Exactly solvable pieces for the spin-1 Heisenberg model on the stacked ruby lattice, J = (−1, 1/4, 2/3)

Spins 1 sit on the infinite stacked ruby lattice (identical layers directly above each other). Its 3D cell has six sites (A1 to A6), and A4(0,1,0) is A4 shifted by (0,1,0) cells. Each cell's 18 bonds form three symmetry classes:
class 1, J₁ = −1: A1–A3, A1–A6, A2–A4, A2–A5, A3–A6, A4–A5 (in a layer, making triangles)
class 2, J₂ = 1/4: A1–A2, A1–A4(0,1,0), A2–A3(−1,0,0), A3–A5(0,1,0), A4–A6(−1,0,0), A5–A6 (in a layer, making hexagons)
class 3, J₃ = 2/3: A1–A1(0,0,1), A2–A2(0,0,1), A3–A3(0,0,1), A4–A4(0,0,1), A5–A5(0,0,1), A6–A6(0,0,1) (between layers, making chains)
H = Σ J Sᵢ·Sⱼ counts each bond once, with ħ = 1. Bound the ground-state energy per site, e.

Decimal bounds are rounded outwards (lower ones down, upper ones up). Gaps and percentages come from the printed numbers.

Let cₖ be the mean of ⟨S·S⟩ over class k. The classes have 1, 1 and 1 bonds per site, so e = −c₁ + (1/4)c₂ + (2/3)c₃. An operator inequality on a small piece, averaged over its symmetry copies, constrains c₁, c₂ and c₃ in any state. Minimizing e under such constraints gives a lower bound. A piece's sites are numbered as listed, and a sum of spins shares its letter with its quantum number.

Single bonds allow −2 ≤ c₁, c₂, c₃ ≤ 1, so e ≥ −17/6, with the optimum c = (1, −2, −2).

Stars.
(a) On the two-arm star {A1, A1(0,0,1), A1(0,0,−1)}, K = S₂+S₃ and T = S₁+K give S₁·K = (1/2)T(T+1) − (1/2)K(K+1) − 1, with minimum −3 at (K, T) = (2, 1) (next −2 at (1, 0), then −1 at (1, 1) and (2, 2)). Its two bonds of class 3 give 2c₃ ≥ −3, which the last optimum's −4 violates.
(b) On the three-arm star {A1, A2, A1(0,0,1), A1(0,0,−1)}, K = S₂+S₃+S₄ and T = S₁+K give S₁·K = (1/2)T(T+1) − (1/2)K(K+1) − 1, with minimum −4 at (K, T) = (3, 2) (next −3 at (2, 1), then −2 at (1, 0)). Its bonds 1–2 (class 2) and 1–3, 1–4 (class 3) give c₂ + 2c₃ ≥ −4, which the last optimum's −6 violates.
By c₁ ≤ 1, (a) and (b), e = (−c₁) + (1/12)(2c₃) + (1/4)(c₂ + 2c₃) ≥ −1 − 1/4 − 1 = −9/4, now at c = (1, −1, −3/2).

Simplices gain nothing, as c = (1, −1, −3/2) still satisfies the one inequality kept for these pieces: 3c₁ ≥ −3, from equal weights on the triangle {A1, A3, A6}.

Complete multipartite pieces.
(c) On the square {A1, A2(0,0,1), A2, A1(0,0,1)} (opposite corners first), K = S₁+S₂, L = S₃+S₄ and T = K+L give K·L = (1/2)T(T+1) − (1/2)L(L+1) − (1/2)K(K+1), with minimum −6 at (K, L, T) = (2, 2, 0) (next −5 at (2, 2, 1)). Its bonds 1–3, 2–4 (class 2) and 1–4, 2–3 (class 3) give 2c₂ + 2c₃ ≥ −6, which the last optimum's −5 satisfies.
They gain nothing, as c = (1, −1, −3/2) still satisfies all 3 inequalities kept for these pieces. The others are 2c₁ + 2c₂ ≥ −6, from equal weights on the square {A1, A5, A2, A6} (opposite corners first); and 2c₁ + 2c₃ ≥ −6, from equal weights on the square {A1, A3(0,0,1), A3, A1(0,0,1)} (opposite corners first).

Pieces with weighted inner bonds gain nothing, as c = (1, −1, −3/2) still satisfies all 26 inequalities kept for these pieces, which aren't listed here.

Trial states give upper bounds.
Put A2, A4 and A5 down and A1, A3 and A6 up, reversing with each step along the third axis. Then 0 of 6, 6 of 6 and 6 of 6 bonds are antiparallel, so c = (1, −1, −1) and e ≤ −23/12 < −1.9166.
On each antiparallel bond of class 3, with i up and j down, now apply exp(−2iθ SˣᵢSʸⱼ), and write s = sin θ, u = cos θ. These gates commute, and a partner of spin S shortens a site's mean spin by u^(2S). Summing 2S over a site's partners gives m = 4. With g = uᵐ⁻¹, a gated bond's ⟨S·S⟩ is multiplied by gᵢgⱼ + s(gᵢ + gⱼ), and any other's by u^(2S) for each partner that its ends don't share:
  c₁ = u⁸
  c₂ = −u⁸
  c₃ = −u⁶ − 2su³
At s = 0.09, c ≈ (0.9680, −0.9680, −1.1537) and e ≤ −1.9791.

Each row keeps the pieces above it, except in the last column. Gaps run from the exact fractions above to the −1.9791 of the gated state, relative to its magnitude.
pieces added | inequalities kept for these pieces (the strongest for each left side) | e ≥ | gap | e ≥ from these and single bonds
single bonds | 6 | −2.8334 | 43% | −2.8334
stars | 16 | −2.2500 | 14% | −2.2500
simplices | 1 | −2.2500 | 14% | −2.8334
complete multipartite pieces | 3 | −2.2500 | 14% | −2.5834
pieces with weighted inner bonds | 26 | −2.2500 | 14% | −2.8334
The last column also rests on:
  for complete multipartite pieces, e = (−c₁) + (5/12)c₃ + (1/8)(2c₂ + 2c₃) ≥ −1 − 5/6 − 3/4 = −31/12
Of the inequalities kept in all rows together, 40 aren't printed above, as no bound in the table needs them.

So −2.2500 ≤ e ≤ −1.9791. The gated state leaves slack 0.0320 in c₁ ≤ 1, 0.6926 in (a) and 0.7246 in (b). Multiplied by 1, 1/12 and 1/4, that is 12%, 21% and 67% of the gap of 0.2709. With e ≤ −1.9791, single bonds and the lettered inequalities force c₁ ≥ 0.729; c₂ ≤ 0.084; −1.500 ≤ c₃ ≤ −0.718.

Varying J₃ alone also uses:
  2c₂ ≥ −3, from equal weights on the two-arm star {A1, A2, A4(0,1,0)}
  2c₂ + 2c₃ ≥ −5, from equal weights on the four-arm star {A1, A2, A1(0,0,1), A1(0,0,−1), A4(0,1,0)}
The bound is then a broken line:
J₃ | optimal c | e ≥
0 to 1/4 | (1, −3/2, −1) | −11/8 − J₃
1/4 to 2 | (1, −1, −3/2) | −5/4 − (3/2)J₃